A strict-correlation bound on the ground state of four electrons hopping on 10 sites of a diamond lattice

A finite lattice model has four spin-polarized electrons, at most one per site. With coordinates in units of 1/√3, the sites are A (3,0,0), B (2,1,1), C (0,3,1), D (2,5,1), E (3,2,2), F (1,4,2), G (2,3,3), H (0,5,3), J (1,2,4), K (0,3,5). The Coulomb pair energy 100/r is rounded to w = 100, 61, 52, 43, 40, 35, 33, 26 at squared distances r² = 1, 8/3, 11/3, 16/3, 19/3, 8, 9, 43/3. A neutralizing background, −(2/5)Σ_j w_ij, gives the rounded site energies v = A −158, B −216, C −212, D −194, E −227, F −264, G −258, H −199, J −221, K −181. With n_i counting the particles on site i, the Hamiltonian is Ĥ = T + Σ v_i n_i + W, where W is the total repulsion and T hops with amplitude −t = −30 along the bonds AB, BE, CF, DF, EG, FG, FH, GJ, JK. E₀ is its lowest eigenvalue.

Bounds are rounded outwards (lower ones down, upper ones up). Gaps come from the printed numbers.

The pair energies are
    B  C  D   E   F   G   H   J   K
A 100 40 33  61  35  40  26  35  26
B     61 43 100  52  61  35  52  35
C        61  52 100  61  61  52  43
D            52 100  61  61  40  35
E                61 100  40  61  40
F                   100 100  61  52
G                        61 100  61
H                            52  61
J                               100

Upper bounds. Without hopping, the best configuration (list of occupied sites) is BFGK, with repulsion 52 + 61 + 35 + 100 + 52 + 61 = 361 and site energy −919, so E₀ ≤ −558. A trial vector from diagonalizing 210 states gives E₀ ≤ −693.67, with ⟨n⟩ = A 0.47, B 0.52, C 0.13, D 0.16, E 0.44, F 0.59, G 0.53, H 0.13, J 0.43, K 0.59 (rounding makes them total 3.99). Gaps are relative to the 135.67 that hopping gains.

Lower bounds. For any potential u, Ĥ = (T + Σ (v_i + u_i) n_i) + (W − Σ u_i n_i). The first part describes free fermions, and is at least the sum of its lowest filled levels, which are rounded down here. The second is classical, and is at least its minimum over the 210 configurations.
1. Take u = 0. The filled levels sum to −314.32 − 274.69 − 249.30 − 221.49 = −1059.80. The classical minimum is 238, at ACDK. So E₀ ≥ −821.80 (gap 94%).
2. Take u = −v, which leaves bare hopping. The filled levels sum to −67.38 − 45.78 − 36.15 − 12.59 = −161.90. The classical minimum is 361 − 919 = −558, at BFGK. So E₀ ≥ −719.90 (gap 19%).
3. Take the mean field of the trial occupations, Σ_{j≠i} w_ij ⟨n_j⟩, rounded and shifted: u = (0, 51, 65, 41, 75, 57, 93, 50, 73, 8). The filled levels sum to −248.63 − 208.97 − 197.75 − 175.51 = −830.86. The classical minimum is 318 − 263 = 55, at CEHJ. So E₀ ≥ −775.86 (gap 61%).
4. Maximize over u, which is Kohn–Sham theory with the strictly correlated functional, and round: u = (0, 57, 51, 25, 67, 90, 97, 43, 65, 25). The filled levels sum to −233.12 − 207.23 − 194.03 − 171.31 = −805.69. The classical minimum is 314 − 222 = 92, at AEFJ (tied with BCGH, BCGK, BDGK, BFGK, BGHK and CEHJ). So E₀ ≥ −713.69 (gap 15%).

Before u is rounded, mixtures of the free ground states and of the classical minima share one density, A 0.48, B 0.50, C 0.13, D 0.25, E 0.50, F 0.55, G 0.50, H 0.11, J 0.50, K 0.49 (uncertified; rounding makes them total 4.01). The determinant of the filled levels is itself a trial state, with energy at most −689.2. The gap of 20.02 has two sources: the trial vector lies 3.31 above step 4's sum of levels and 16.71 above its classical minimum. Eight of the vector's likeliest configurations are
configuration | repulsion W | Σu | W − Σu above its minimum | probability
BFGK | 52 + 61 + 35 + 100 + 52 + 61 = 361 | 269 | 0 | 0.102
AEFJ | 61 + 35 + 35 + 61 + 61 + 61 = 314 | 222 | 0 | 0.073
AEFK | 61 + 35 + 26 + 61 + 40 + 52 = 275 | 182 | 1 | 0.071
AFGK | 35 + 40 + 26 + 100 + 52 + 61 = 314 | 212 | 10 | 0.066
BEFK | 100 + 52 + 35 + 61 + 40 + 52 = 340 | 239 | 9 | 0.056
BEFJ | 100 + 52 + 52 + 61 + 61 + 61 = 387 | 279 | 16 | 0.047
BFGJ | 52 + 61 + 52 + 100 + 61 + 100 = 426 | 309 | 25 | 0.047
AFGJ | 35 + 40 + 35 + 100 + 61 + 100 = 371 | 252 | 27 | 0.038

Changing the hopping, with u optimized anew and each gap relative to that hopping's gain:
t | E₀ ≥, with u = 0 | E₀ ≥, best u | E₀ ≤ | gap
2 | −732.7 | −565.70 | −560.36 | 226%
5 | −735.9 | −580.89 | −569.95 | 92%
20 | −779.4 | −660.24 | −641.48 | 22%
30 | −821.8 | −713.69 | −693.67 | 15%
50 | −917.9 | −821.26 | −799.94 | 8.8%
200 | −1710.7 | −1630.34 | −1607.13 | 2.2%